A sum of squares for two coupled anharmonic coordinates

(a) A particle in two dimensions has H = −∇² + V with V = 4x⁴ + 2y⁴ + 4xy² (ħ²/2m = 1). E₀ is its lowest energy. Enclose E₀ between a sum of squares and a Gaussian.
(b) As in (a), with V = 9x⁴ + 2y⁴ + 4xy².

Bounds are rounded outwards (lower ones down, upper ones up). Gaps and percentages come from the rounded numbers as printed.

(a) For any real vector field W, H = ΣAᵢ†Aᵢ + U with Aᵢ = ∂ᵢ + Wᵢ and U = V + div W − |W|². So E₀ ≥ min U.

W = (x, y) has div W = 2 and |W|² = x² + y², so
  U = 4x⁴ + 2y⁴ + 4xy² − x² − y² + 2
    = 4(x² − 1/2)² + 2(y² + x − 1/4)² + (x + 1/2)² + 5/8
and E₀ ≥ 5/8 > 0.62.

W = (4x/3 + 1/3, 2y/3) has div W = 2 and |W|² = 16x²/9 + 4y²/9 + 8x/9 + 1/9, so
  U = 4x⁴ + 2y⁴ + 4xy² − 16x²/9 − 4y²/9 − 8x/9 + 17/9
    = 4(x² − y²/6 − 25/72)² + (17/9)(y² + 12x/17 − 67/204)² + (4/3)(xy + y/2)² + (1/17)(x − 1/9)² + 779/648
and E₀ ≥ 779/648 > 1.20.

W = (y² + 2x, y) has div W = 3 and |W|² = y⁴ + 4xy² + 4x² + y², so
  U = 4x⁴ + y⁴ − 4x² − y² + 3
    = 4(x² − 1/2)² + (y² − 1/2)² + 7/4
and E₀ ≥ 7/4 = 1.75.

Upper bound. Let ψ² be Gaussian with variances (α, β) and mean (x₀, 0), so that its kinetic energy is 1/(4α) + 1/(4β). Here ⟨V⟩ = 4x₀⁴ + 24x₀²α + 12α² + 6β² + 4x₀β. With α = 1/4, β = 1/4 and x₀ = −1/8, E₀ ≤ (1 + 1) + (865/1024 + 3/8 − 1/8) = 3169/1024 < 3.10.

So 1.75 ≤ E₀ ≤ 3.10, a gap of 43% of the zero-point energy (3.15). Numerically (uncertified) E₀ ≈ 2.898. On the same scale the lower bounds 0.62, 1.20 and 1.75 miss it by 72%, 54% and 36%, and the upper by 6.4%.

(b) W = (x, y) has div W = 2 and |W|² = x² + y², so
  U = 9x⁴ + 2y⁴ + 4xy² − x² − y² + 2
    = 9(x² − y²/9 − 5/36)² + (17/9)(y² + 9x/17 − 8/17)² + 2(xy + y/2)² + (33/34)(x + 16/33)² + 623/528
and E₀ ≥ 623/528 > 1.17.

W = (2x + 1/4, y) has div W = 3 and |W|² = 4x² + y² + x + 1/16, so
  U = 9x⁴ + 2y⁴ + 4xy² − 4x² − y² − x + 47/16
    = 9(x² − y²/12 − 5/18)² + (31/16)(y² + 20x/31 − 46/93)² + (3/2)(xy + y/2)² + (6/31)(x + 11/18)² + y²/8 + 733/432
and E₀ ≥ 733/432 > 1.69.

W = (y² + 2x, y) has div W = 3 and |W|² = y⁴ + 4xy² + 4x² + y², so
  U = 9x⁴ + y⁴ − 4x² − y² + 3
    = 9(x² − 2/9)² + (y² − 1/2)² + 83/36
and E₀ ≥ 83/36 > 2.30.

Upper bound. Here ⟨V⟩ = 9x₀⁴ + 54x₀²α + 27α² + 6β² + 4x₀β. With α = 1/6, β = 1/3 and x₀ = −1/10, E₀ ≤ (3/2 + 3/4) + (8409/10000 + 2/3 − 2/15) < 3.63.

So 2.30 ≤ E₀ ≤ 3.63, a gap of 37% of the zero-point energy (3.58). Numerically (uncertified) E₀ ≈ 3.469. On the same scale the lower bounds 1.17, 1.69 and 2.30 miss it by 64%, 50% and 33%, and the upper by 4.5%.